Lowest level of a polyomino of 15 squares with free and hard walls

· · A B C ·
· · D E F ·
G H I J K L
· M N O · ·

In the union of these 15 unit squares, a particle has the energy ∫|∇ψ|² + ∮αψ², so that ∂ψ/∂n + αψ = 0 on the boundary. Here α = ∞ (hard, ψ = 0) along the right of O and the bottom of KL; and α = 0 (free, or Neumann) on every other wall. Bound the lowest eigenvalue λ, in the continuum. Which shared edges matter most to the lower bound?

Bounds are rounded outwards (lower ones down, upper ones up). Gaps and losses come from the printed bounds.

Along a straight run of squares, the energy per unit probability is at least the lowest level of an interval with the same length and end coefficients.

direction | runs | length | α at the ends | level ≥
along x | ABC, DEF | 3 | 0, 0 | 0
along x | GHIJKL | 6 | 0, 0 | 0
along x | MNO | 3 | 0, ∞ | 0.274
along y | ADIN, BEJO | 4 | 0, 0 | 0
along y | CFK | 3 | 0, ∞ | 0.274
along y | G | 1 | 0, 0 | 0
along y | HM | 2 | 0, 0 | 0
along y | L | 1 | 0, ∞ | 2.467

No square's two runs are cheaper than A's, so slicing gives only λ ≥ 0.

From above, try a piecewise bilinear ψ with these corner values:

 ·  · 16 15 14 13  ·
 ·  · 15 14 12 12  ·
20 19 15 12  9  5  1
20 18 15 10  0  0  0
 · 17 15  9  0  ·  ·

Summed over A to O, ∫|∇ψ|² = (12 + 28 + 16 + 34 + 76 + 190 + 16 + 76 + 106 + 484 + 334 + 94 + 40 + 184 + 544)/6 = 1117/3 and ∫ψ² = (8106 + 6820 + 5860 + 7072 + 5008 + 3340 + 13348 + 10138 + 6136 + 2392 + 604 + 124 + 9526 + 5494 + 1084)/36 = 21263/9. So λ ≤ 3351/21263 ≤ 0.1576.

Hersch's method gives each shared edge its own number p, and adds p∫ψ² over that edge to the energy on one side and −p∫ψ² on the other, which changes nothing in total. Each square then separates into intervals with these Robin coefficients at their ends (α at walls), and λ is at least the lowest square's level. The table gives each interval's two coefficients and its ground state, with rounded constants and coordinates measured within the square, and adds up the exact levels, each rounded down.

square | x ends: ground state | y ends: ground state | level ≥
A | (0, 0.067): cos(0.256x) | (0.069, 0): cos(0.260(1−y)) | 0.065 + 0.067 = 0.132
B | (−0.067, 0.073): sin(0.0333(1−x) + 0.43) | (0.139, 0): cos(0.364(1−y)) | 0.001 + 0.132 = 0.133
C | (−0.073, 0): cosh(0.274(1−x)) | (0.224, 0): cos(0.456(1−y)) | −0.075 + 0.208 = 0.133
D | (0, 0.165): cos(0.395x) | (0.05, −0.069): cosh(0.150y + 0.35) | 0.156 − 0.023 = 0.133
E | (−0.165, 0.206): sin(0.0832(1−x) + 0.38) | (0.317, −0.139): cos(0.355y − 0.73) | 0.006 + 0.126 = 0.132
F | (−0.206, 0): cosh(0.470(1−x)) | (0.841, −0.224): cos(0.595y − 0.96) | −0.221 + 0.354 = 0.133
G | (0, 0.14): cos(0.366x) | (0, 0): 1 | 0.133
H | (−0.14, 0.219): cos(0.217x + 0.57) | (0.089, 0): cos(0.294(1−y)) | 0.047 + 0.086 = 0.133
I | (−0.219, 0.391): cos(0.286x + 0.65) | (0.108, −0.05): cos(0.227y − 0.44) | 0.081 + 0.051 = 0.132
J | (−0.391, 0.748): sin(0.240(1−x) + 0.31) | (0.585, −0.317): sin(0.275y + 0.44) | 0.057 + 0.075 = 0.132
K | (−0.748, 1.39): sinh(0.573(1−x) + 0.44) | (∞, −0.841): sin(0.680y) | −0.329 + 0.462 = 0.133
L | (−1.39, 0): cosh(1.53(1−x)) | (∞, 0): sin(πy/2) | −2.334 + 2.467 = 0.133
M | (0, 0.244): cos(0.475x) | (0, −0.089): cosh(0.303y) | 0.225 − 0.092 = 0.133
N | (−0.244, 0.698): cos(0.496x + 0.46) | (0, −0.108): cosh(0.335y) | 0.245 − 0.113 = 0.132
O | (−0.698, ∞): sin(0.924(1−x)) | (0, −0.585): cosh(0.848y) | 0.853 − 0.719 = 0.134

Hence λ ≥ 0.132, set by A, E, I, J and N. Subdividing tightens this. Each row below uses the optimal p on its grid for the lower bound, and Rayleigh–Ritz with piecewise biquadratic functions for the upper one. Graded parts grow as 1:3:5:… from both ends.

parts per side | numbers p | functions | lower | upper | gap/upper | time
1 | 20 | 74 | 0.133 | 0.148 | 10% | 10 ms
2 equal | 100 | 268 | 0.1409 | 0.1470 | 4.1% | 20 ms
4 graded | 440 | 1016 | 0.1442 | 0.1464 | 1.5% | 60 ms
8 graded | 1840 | 3952 | 0.14563 | 0.14627 | 0.44% | 0.2 s
16 graded | 7520 | 15584 | 0.14607 | 0.14625 | 0.12% | 1.0 s

The undivided squares give 0.1335 with optimal p. Here one edge at a time is held at p = 0, a plain Neumann cut, and the others are re-optimized.

edge | size of its best p | λ ≥ | loss
G–H | 0.14 | 0 | 0.1335
N–O | 0.70 | 0.1000 | 0.0335
F–K | 0.84 | 0.1018 | 0.0317
H–I | 0.22 | 0.1189 | 0.0146
M–N | 0.24 | 0.1198 | 0.0137
J–K | 0.75 | 0.1214 | 0.0121
I–J | 0.39 | 0.1224 | 0.0111
J–O | 0.59 | 0.1246 | 0.0089
C–F | 0.22 | 0.1251 | 0.0084
E–J | 0.32 | 0.1263 | 0.0072
K–L | 1.39 | 0.1267 | 0.0068
E–F | 0.21 | 0.1303 | 0.0032
D–E | 0.16 | 0.1305 | 0.0030
H–M | 0.09 | 0.1310 | 0.0025

No other edge costs more than the last row. The largest p, 1.39 at K–L, isn't the most needed: its two squares hold 0.9% of the best trial state, and those of G–H hold 27%.